A characteristic polynomial for the Bose–Hubbard model on a triangle

The bonds ⟨ij⟩ are 1–2, 1–3, 2–3. N bosons have H = −Σ t(bᵢ†bⱼ + bⱼ†bᵢ) + Σ U nᵢ(nᵢ − 1)/2. Enclose the lowest eigenvalue E₀ for
  (a) N = 4; t = 3; U = −1
  (b) N = 4; t = 1; U = −1
  (c) N = 4; t = 2; U = 3

Bounds are rounded outwards (lower ones down, upper ones up). Percentages come from the rounded numbers as printed.

(a) Use the symmetric wavefunction ψ of the N positions, labelled by the sites' occupations. A hop from a site with n bosons then carries a factor n. No off-diagonal element is positive, so by Perron–Frobenius some ground state is nonnegative and has every symmetry. Up to the site permutations (1 2 3) and (1 2), the amplitudes (with their weights) are ψ₁ on 400 (3), ψ₂ on 310 (24), ψ₃ on 220 (18), ψ₄ on 211 (36). The weight w counts the configurations that share an amplitude, times N!/Π nᵢ!. H is symmetric for the squared norm Σ wψ², and ⟨H⟩ = Σ wψ(Hψ)/Σ wψ². On the amplitudes, H acts as
  (Hψ)₁ = −6ψ₁ − 24ψ₂
  (Hψ)₂ = −3ψ₁ − 6ψ₂ − 9ψ₃ − 9ψ₄
  (Hψ)₃ = −12ψ₂ − 2ψ₃ − 12ψ₄
  (Hψ)₄ = −6ψ₂ − 6ψ₃ − 13ψ₄
The sums of the principal minors, size by size, are −6 − 6 − 2 − 13 = −27; −36 + 12 + 78 − 96 + 24 − 46 = −64; 720 + 792 + 276 + 492 = 2280; 360. So q(x) = det(x − H) = x⁴ + 27x³ − 64x² − 2280x + 360.

Expand about a whole number just below the spectrum: q(−27 + u) = u⁴ − 81u³ + 2123u² − 18507u + 15264. The roots u are real because H is Hermitian, and positive because the signs alternate. With cₖ the coefficient of uᵏ, Σ 1/u = −c₁/c₀ and Σ 1/u² = (c₁² − 2c₀c₂)/c₀², and each sum exceeds the term of the lowest root. Σ 1/u = 6169/5088 gives E₀ ≥ −26.1753 (Newton's step), and Σ 1/u² = (18507² − 2·15264·2123)/15264² gives E₀ ≥ −27 + 15264/√277698105 ≥ −26.0841. The quotient of the sums is a weighted mean of the roots, so E₀ ≤ −27 + 18507·15264/277698105 ≤ −25.9827. The trial state ψ = (9, 8, 7, 7) has Hψ = (−246, −201, −194, −181) and ⟨H⟩ = (−6642 − 38592 − 24444 − 45612)/(243 + 1536 + 882 + 1764) = −7686/295 ≤ −26.0542.

Hence −26.0841 ≤ E₀ ≤ −26.0542, a gap of 0.15% of the trial energy's depth below the best unsymmetrized configuration (at −6). Numerically (uncertified) E₀ ≈ −26.0819, so the upper bound has 93% of the slack.

(b) Now
  (Hψ)₁ = −6ψ₁ − 8ψ₂
  (Hψ)₂ = −ψ₁ − 4ψ₂ − 3ψ₃ − 3ψ₄
  (Hψ)₃ = −4ψ₂ − 2ψ₃ − 4ψ₄
  (Hψ)₄ = −2ψ₂ − 2ψ₃ − 5ψ₄
The minors add to −6 − 4 − 2 − 5 = −17; 16 + 12 + 30 − 4 + 14 + 2 = 70; 40 − 44 − 12 + 16 = 0; −112. So q(x) = x⁴ + 17x³ + 70x² − 112.

Now q(−11 + u) = u⁴ − 27u³ + 235u² − 693u + 372. Σ 1/u = 231/124 gives E₀ ≥ −10.4633, and Σ 1/u² = (693² − 2·372·235)/372² gives E₀ ≥ −11 + 372/√305409 ≥ −10.3269. Their quotient gives E₀ ≤ −11 + 693·372/305409 ≤ −10.1558. The trial state ψ = (11, 6, 5, 4) has Hψ = (−114, −62, −50, −42) and ⟨H⟩ = (−3762 − 8928 − 4500 − 6048)/(363 + 864 + 450 + 576) = −7746/751 ≤ −10.3142.

Hence −10.3269 ≤ E₀ ≤ −10.3142, a gap of 0.29% of the trial energy's depth below the best unsymmetrized configuration (at −6). Numerically E₀ ≈ −10.3172, so the lower bound has 76% of the slack.

(c) Now
  (Hψ)₁ = 18ψ₁ − 16ψ₂
  (Hψ)₂ = −2ψ₁ + 7ψ₂ − 6ψ₃ − 6ψ₄
  (Hψ)₃ = −8ψ₂ + 6ψ₃ − 8ψ₄
  (Hψ)₄ = −4ψ₂ − 4ψ₃ − 5ψ₄
The minors add to 18 + 7 + 6 − 5 = 26; 94 + 108 − 90 − 6 − 59 − 62 = −15; −300 − 902 − 1116 − 722 = −3040; −11012. So q(x) = x⁴ − 26x³ − 15x² + 3040x − 11012.

Now q(−11 + u) = u⁴ − 70u³ + 1569u² − 11392u + 2980. Σ 1/u = 2848/745 gives E₀ ≥ −10.7385, and Σ 1/u² = (11392² − 2·2980·1569)/2980² gives E₀ ≥ −11 + 2980/√120426424 ≥ −10.7285. Their quotient gives E₀ ≤ −11 + 11392·2980/120426424 ≤ −10.7181. The trial state ψ = (2, 4, 5, 6) has Hψ = (−28, −42, −50, −66) and ⟨H⟩ = (−168 − 4032 − 4500 − 14256)/(12 + 384 + 450 + 1296) = −3826/357 ≤ −10.7170.

Hence −10.7285 ≤ E₀ ≤ −10.7181, a gap of 0.076% of the upper bound's depth below the best unsymmetrized configuration (at 3). Numerically E₀ ≈ −10.7284, so the upper bound has over 99% of the slack.